Proving Temple's hypothesis for ¹Σ⁺, ³Σ⁺ and ³Π in CH₃⁷⁺ (line with spacings R, 3R/2 and R, R = 1 bohr)

Two electrons move in the continuum around fixed nuclei: C, H(1), H(2) and H(3) lie on a line in that order, with spacings R, 3R/2 and R, where R = 1. In atomic units Ĥ = h₁ + h₂ + 1/r₁₂, with h = −∇²/2 − 6/r_C − 1/r_H(1) − 1/r_H(2) − 1/r_H(3). Energies omit the nuclear repulsion, 1/1 + 6/1 + 1/1.5 + 1/2.5 + 6/2.5 + 6/3.5 ≈ 12.181. The point group is C∞v, of whose rotations about the z axis only multiples of 45° are used to sort the states. In each of the sectors ¹Σ⁺ (totally symmetric), ³Σ⁺ and ³Π (transforming like x), the levels are E₀ ≤ E₁ ≤ …, with each multiplet counted once. How much repulsion must a bound on E₁ keep for Temple's inequality to bound E₀?

Bounds are rounded outwards (lower ones and ρ down, upper ones up). Gaps and widths come from the printed numbers, and the gaps are rounded up.

For a normalized ψ of K symmetrized correlated Gaussians, λ = ⟨Ĥ⟩ is an upper bound and r = (Ĥ − λ)ψ is the residual. If λ < ρ ≤ E₁, then (Ĥ − E₀)(Ĥ − ρ) ≥ 0, which gives Temple's E₀ ≥ λ − ‖r‖²/(ρ − λ). Even with half its kinetic energy, h is certified to stay above −42. So with T the electrons' kinetic energy and any s > 0, Ĥ + c ≥ (T + s)/2 for c = 84 + s/2. Dividing the product by Ĥ + c discounts the residual's short wavelengths, and gives the weighted bound E₀ ≥ λ − μ(ρ + c)/(ρ − λ) for a certified μ ≥ 2⟨r|(T + s)⁻¹|r⟩. Both norms are rounded up far enough to cover the rounding of λ.

The states of h below −2.75 are counted by the eigenvalues above 1 of its Birman–Schwinger kernel. Expanding that in 1540 Sturmians, with a bound on the rest, shows that eigenvalue number 16 is at most 0.965, so there are only 15: 7×σ + 3×π + δ. Gaussian orbitals |i⟩ approximate those, and 3×π + 6×σ + δ more, marked °, allow for correlation. Bounds on their residuals prove h ≥ Σ eᵢ|i⟩⟨i| − 2.75(1 − P), where P projects on all 29. These are the main ones used below, with their radius about the centre of charge, their mean inverse distance from each kind of centre (which shows where they sit) and their e:

orbital | √⟨r²⟩ | ⟨1/r_C⟩ | ⟨1/r_H(1)⟩ | ⟨1/r_H(2)⟩ | ⟨1/r_H(3)⟩ | e
1σ | 0.826 | 6.00 | 1.00 | 0.40 | 0.29 | −19.694
2σ | 0.761 | 1.46 | 1.77 | 0.54 | 0.35 | −6.925
1π | 1.12 | 1.53 | 0.90 | 0.40 | 0.29 | −6.055
3σ | 1.49 | 1.55 | 0.66 | 0.34 | 0.25 | −5.738
4σ | 1.6 | 0.67 | 0.89 | 1.22 | 0.69 | −4.410
2π | 1.5 | 0.74 | 0.82 | 0.55 | 0.37 | −3.597
6σ | 2.1 | 0.65 | 0.67 | 0.69 | 0.70 | −3.281
3π | 2.2 | 0.72 | 0.54 | 0.32 | 0.25 | −3.047
7σ | 2.6 | 0.72 | 0.43 | 0.26 | 0.21 | −2.869
4π° | 1.6 | 1.37 | 0.72 | 0.41 | 0.30 | −2.054
8σ° | 1.6 | 1.16 | 1.22 | 0.58 | 0.49 | −1.765
9σ° | 1.5 | 1.30 | 1.42 | 0.46 | 0.32 | −1.385
10σ° | 1.9 | 1.23 | 1.24 | 0.38 | 0.27 | −0.802
5π° | 1.5 | 1.48 | 0.99 | 0.40 | 0.29 | −0.755
6π° | 0.92 | 4.15 | 1.00 | 0.40 | 0.29 | 7.568
13σ° | 0.95 | 9.52 | 0.97 | 0.39 | 0.28 | 13.736

Without repulsion a configuration has its bare energy, the sum of its e. A state with an electron outside P is only known to lie above −19.694 − 2.75 = −22.444, a ceiling on every bound from these orbitals. Bazley's projection restores part of the repulsion: by Cauchy–Schwarz, 1/r₁₂ is at least the operator that is (Q r₁₂ Q)⁻¹ on a set Q of configurations and 0 elsewhere, so that replacement lowers every level. A bound is set either by an eigenvalue of the matrix inside Q or by something left outside. Q starts from the lowest two configurations. Each later step adds the lowest one outside if that holds the bound down, and otherwise the one that gains most at that step. The first few give a certificate: with their bare energies D on a diagonal and a rounded matrix M ≥ Q r₁₂ Q, completing squares in D + M⁻¹ − x leaves as many negative ones as there are eigenvalues below x. That is done with the exact M⁻¹ and shown rounded, without terms under 0.0005, and rounding M and x can leave it a little below the table's row for the same configurations. The conclusions use each table's last row, and not these short certificates. Each table also shows how far below λ the two bounds on E₀ fall with that ρ, rounded up.

¹Σ⁺ has 13·14/2 (σ⊗σ) + 6·7/2 (π⊗π) + 2·3/2 (δ⊗δ) = 115 configurations. With K = 128 (16 s), λ = −35.7853751, ‖r‖² = 6.60, s = 20, c = 94 and μ = 1.68×10⁻⁶.

added to Q | its bare energy | ρ set by | ρ | ρ − λ | Temple gap | weighted gap
nothing |  | 1σ 2σ | −26.619 | 9.1663751 | 0.721 | 0.0000124
(1σ)² | −19.694 − 19.694 = −39.388 | 1σ 2σ | −26.619 | 9.1663751 | 0.721 | 0.0000124
1σ 2σ | −19.694 − 6.925 = −26.619 | Q's matrix | −25.523 | 10.2623751 | 0.644 | 0.0000113
1σ 4σ | −19.694 − 4.410 = −24.104 | Q's matrix | −25.495 | 10.2903751 | 0.642 | 0.0000112
1σ 6σ | −19.694 − 3.281 = −22.975 | Q's matrix | −25.467 | 10.3183751 | 0.640 | 0.0000112
1σ 8σ° | −19.694 − 1.765 = −21.459 | 1σ 3σ | −25.432 | 10.3533751 | 0.638 | 0.0000112
1σ 3σ | −19.694 − 5.738 = −25.432 | Q's matrix | −25.432 | 10.3533751 | 0.638 | 0.0000112
all 115 |  | Q's matrix | −25.316 | 10.4693751 | 0.631 | 0.0000111

Dropping the repulsion already gives ρ > λ. For the first three, with x = −25.497:

rows of M | rows of M⁻¹, to four decimals | diagonal of D + M⁻¹ − x
0.365  −0.066  −0.025 | 2.7824  0.2136  0.0587 | −11.1086
−0.066  0.928  −0.248 | 0.2136  1.1293  0.1368 | 0.0073
−0.025  −0.248  2.086 | 0.0587  0.1368  0.4964 | 1.8894

The quadratic form is about −11.109(v₁ − 0.019v₂ − 0.005v₃)² + 1.890(v₃ + 0.073v₂)² + 0.0014v₂². Outside Q nothing is below 1σ 3σ at −25.432, so E₁ ≥ −25.497, against the table's −25.495.

³Σ⁺ has 13·12/2 (σ⊗σ) + 6·5/2 (π⊗π) + 2·1/2 (δ⊗δ) = 94 configurations. With K = 256 (53 s), λ = −25.433332, ‖r‖² = 5.18, s = 20, c = 94 and μ = 9.89×10⁻⁶.

added to Q | its bare energy | ρ set by | ρ | ρ − λ | Temple gap | weighted gap
nothing |  | 1σ 3σ | −25.432 | 0.001332 | 3890 | 0.509113
1σ 2σ | −19.694 − 6.925 = −26.619 | 1σ 3σ | −25.432 | 0.001332 | 3890 | 0.509113
1σ 3σ | −19.694 − 5.738 = −25.432 | Q's matrix | −24.384 | 1.049332 | 4.94 | 0.000657
1σ 7σ | −19.694 − 2.869 = −22.563 | Q's matrix | −24.352 | 1.081332 | 4.80 | 0.000638
1σ 10σ° | −19.694 − 0.802 = −20.496 | Q's matrix | −24.320 | 1.113332 | 4.66 | 0.000619
1σ 9σ° | −19.694 − 1.385 = −21.079 | Q's matrix | −24.309 | 1.124332 | 4.61 | 0.000614
1σ 13σ° | −19.694 + 13.736 = −5.958 | Q's matrix | −24.298 | 1.135332 | 4.57 | 0.000608
all 94 |  | Q's matrix | −24.247 | 1.186332 | 4.37 | 0.000582

Dropping the repulsion already gives ρ > λ. For the first three, with x = −24.354:

rows of M | rows of M⁻¹, to four decimals | diagonal of D + M⁻¹ − x
0.960  −0.064  −0.017 | 1.0470  0.0748  0.0188 | −1.2180
−0.064  0.963  −0.268 | 0.0748  1.0838  0.1451 | 0.0058
−0.017  −0.268  2.011 | 0.0188  0.1451  0.5168 | 2.3078

The quadratic form is about 2.308(v₃ + 0.008v₁ + 0.063v₂)² − 1.218(v₁ − 0.060v₂)² + 0.0011v₂². Outside Q nothing is below 1σ 4σ at −24.104, so E₁ ≥ −24.354, against the table's −24.352.

³Π has 13·6 (σ⊗π) + 6·2 (π⊗δ) = 90 configurations. With K = 128 (26 s), λ = −24.43291, ‖r‖² = 10.1, s = 20, c = 94 and μ = 5.24×10⁻⁵. This ψ also reaches ³Φ, which Bazley's bound puts above −22.444.

added to Q | its bare energy | ρ set by | ρ | ρ − λ | Temple gap | weighted gap
nothing |  | 1σ 2π | −23.291 | 1.14191 | 8.85 | 0.00325
1σ 1π | −19.694 − 6.055 = −25.749 | 1σ 2π | −23.291 | 1.14191 | 8.85 | 0.00325
1σ 2π | −19.694 − 3.597 = −23.291 | 1σ 3π | −22.741 | 1.69191 | 5.97 | 0.00221
1σ 3π | −19.694 − 3.047 = −22.741 | Q's matrix | −22.684 | 1.74891 | 5.78 | 0.00214
1σ 4π° | −19.694 − 2.054 = −21.748 | Q's matrix | −22.646 | 1.78691 | 5.66 | 0.00210
1σ 6π° | −19.694 + 7.568 = −12.126 | Q's matrix | −22.640 | 1.79291 | 5.64 | 0.00209
1σ 5π° | −19.694 − 0.755 = −20.449 | Q's matrix | −22.638 | 1.79491 | 5.63 | 0.00209
all 90 |  | Q's matrix | −22.628 | 1.80491 | 5.60 | 0.00208

Dropping the repulsion already gives ρ > λ. For the first three, with x = −22.685:

rows of M | rows of M⁻¹, to four decimals | diagonal of D + M⁻¹ − x
0.877  −0.161  −0.214 | 1.1903  0.1004  0.1295 | −1.8737
−0.161  1.694  0.167 | 0.1004  0.6041  −0.0432 | −0.0019
−0.214  0.167  1.837 | 0.1295  −0.0432  0.5634 | 0.5074

The quadratic form is about −1.874(v₁ − 0.054v₂ − 0.069v₃)² + 0.516(v₃ − 0.070v₂)² + 0.0009v₂². Outside Q nothing is below the ceiling at −22.444, so E₁ ≥ −22.685, against the table's −22.684.

Below, E₀ is enclosed by λ and the smallest gap. Separate Ritz calculations bound E₁ from above. The width of E₀'s enclosure is given relative to the ionization energy (the ion's ground energy, from a separate trial function, less this level's upper bound: −19.689 + 35.785 = 16.096 for ¹Σ⁺, −19.689 + 25.433 = 5.744 for ³Σ⁺, −19.689 + 24.432 = 4.743 for ³Π).

sector | leading configurations of E₀ → E₁ (uncertified) | E₀ | width | E₁ | E₁ − E₀
¹Σ⁺ | (1σ)² (99%) → 1σ 2σ (96%) | [−35.7853862, −35.7853751] | 0.000069% | [−25.316, −25.275] | [10.469, 10.511]
³Σ⁺ | 1σ 2σ (97%) → 1σ 3σ (97%) | [−25.433914, −25.433332] | 0.010% | [−24.247, −24.230] | [1.186, 1.204]
³Π | 1σ 1π (97%) → 1σ 2π (98%) | [−24.43499, −24.43291] | 0.044% | [−22.628, −22.567] | [1.804, 1.868]

The second Ritz value of ψ's Gaussians, −25.102 in ¹Σ⁺ and −22.560 in ³Π, is above E₁ and would be a false ρ. The lowest triplet is ³Σ⁺, as the same methods give ³Π ≥ −24.43499 and at least −22.444 in every other sector.